The shared triton in the enol of 2-bromomalonaldehyde

In the enol of 2-bromomalonaldehyde (SMILES O=C/C(Br)=C\O), let x be the part of the nuclei's displacement that changes sign when the triton moves from one O to the other, and y the accompanying part that does not, in mass-weighted units of 0.658 and 0.684 √u Å. In cm⁻¹, on the whole plane,

H = −39 ∂²/∂x² − 36.1 ∂²/∂y² + V(x) + 3890(y − x²)², V = −2742x² + 1698x⁴.

The surface was fitted to MP2/def2-TZVP energies near the valley, for |x| ≤ 1 (rms error 80 cm⁻¹); the rounded numbers define H. With other modes frozen and an approximate barrier, its splittings can be far from the molecule's. Bound the lowest levels that are even and odd in x, E₀ and E₁, and δ = E₁ − E₀. All claims are about this model, not about experiment.

Bounds, including intermediate ones, derived ones and any figure marked "at least", are rounded outwards (lower ones down, upper ones up). Percentages and values of δ come from the printed numbers.

The valley y = x² has minima of −1107.0 at x = ±0.899. At each x, the motion in y is an oscillator with ground energy √(36.1·3890) ≥ 374.738. Replacing it by that number lowers H (Brattsev and Epstein's form of the Born–Oppenheimer bound). The remaining −39 d²/dx² + V has certified levels above −677.190 and −668.224, so E₀ and E₁ are at least −302.452 and −293.486.

The same oscillator state, f(x)exp(−a(y − x²)²/2) with a = √(3890/36.1), gives Born and Huang's upper bounds. Its dependence on x adds 2·39·ax² ≤ 809.7x² to V, and the levels are at most 139.435 and 202.686. Holding the Gaussian at y = 0.62 instead turns V into 1495.316 − 7565.6x² + 5588x⁴, and gives 44.836 and 46.370.

For a convergent lower bound, set aside 0.2 of the spring as a fixed oscillator:

3890(y − x²)² = 778(y − 0.62)² + 3112S² − (778/0.8)(x² − 0.62)², S = y − 0.62 − (x² − 0.62)/0.8.

V plus the negative term is about −19244.08 + 5864x² + 725.5(x² − 5.1)². So H is two oscillators, with quanta 956.44 and 335.18, plus squares. Bazley and Fox's S² ≥ SPS, with P the projector on products of N states in x, of one parity, and L in y, and the like for the other square, leaves a finite matrix. The upper ends are Ritz values in (N + 1) × (L + 1) states. Past 8 × 6, each row is the tightest on E₀ of three sizes tried.

N × L | E₀ | E₁ | δ | time
3 × 2 | [−12662, 21] | [−11616, −2] | [−11637, 12660] | 20 ms
4 × 3 | [−10549, −60] | [−9462, −58] | [−9402, 10491] | 30 ms
6 × 4 | [−6093, −81] | [−4945, −70] | [−4864, 6023] | 30 ms
8 × 6 | [−1496, −84] | [−426, −72] | [−342, 1424] | 40 ms
11 × 8 | [−84.323, −84.233] | [−73.061, −72.973] | [11.17, 11.35] | 70 ms
15 × 11 | [−84.2528, −84.2506] | [−72.9931, −72.9907] | [11.2575, 11.2621] | 200 ms

This passes the adiabatic lower bound at 11 × 8. Relative to the zero-point energy 1020, that bound is off by 21%, Born and Huang's by 22% and the fixed Gaussian's by 13%. For this model of the enol of 2-bromomalonaldehyde with a triton, the best bounds above give 11.2575 ≤ δ ≤ 11.2621. Differences of one-sided bounds are not bounds: the valley alone gives δ ≈ 8.966 (too low), Born and Huang's state gives δ ≈ 63.251 (too high) and the fixed Gaussian gives δ ≈ 1.534 (too low). E₀ lies below the saddle's energy plus the zero-point energy in y, by at least 450.

Gaps and ratios use the printed bounds unless stated. Intermediate decimals and uncertified values are each rounded from full precision.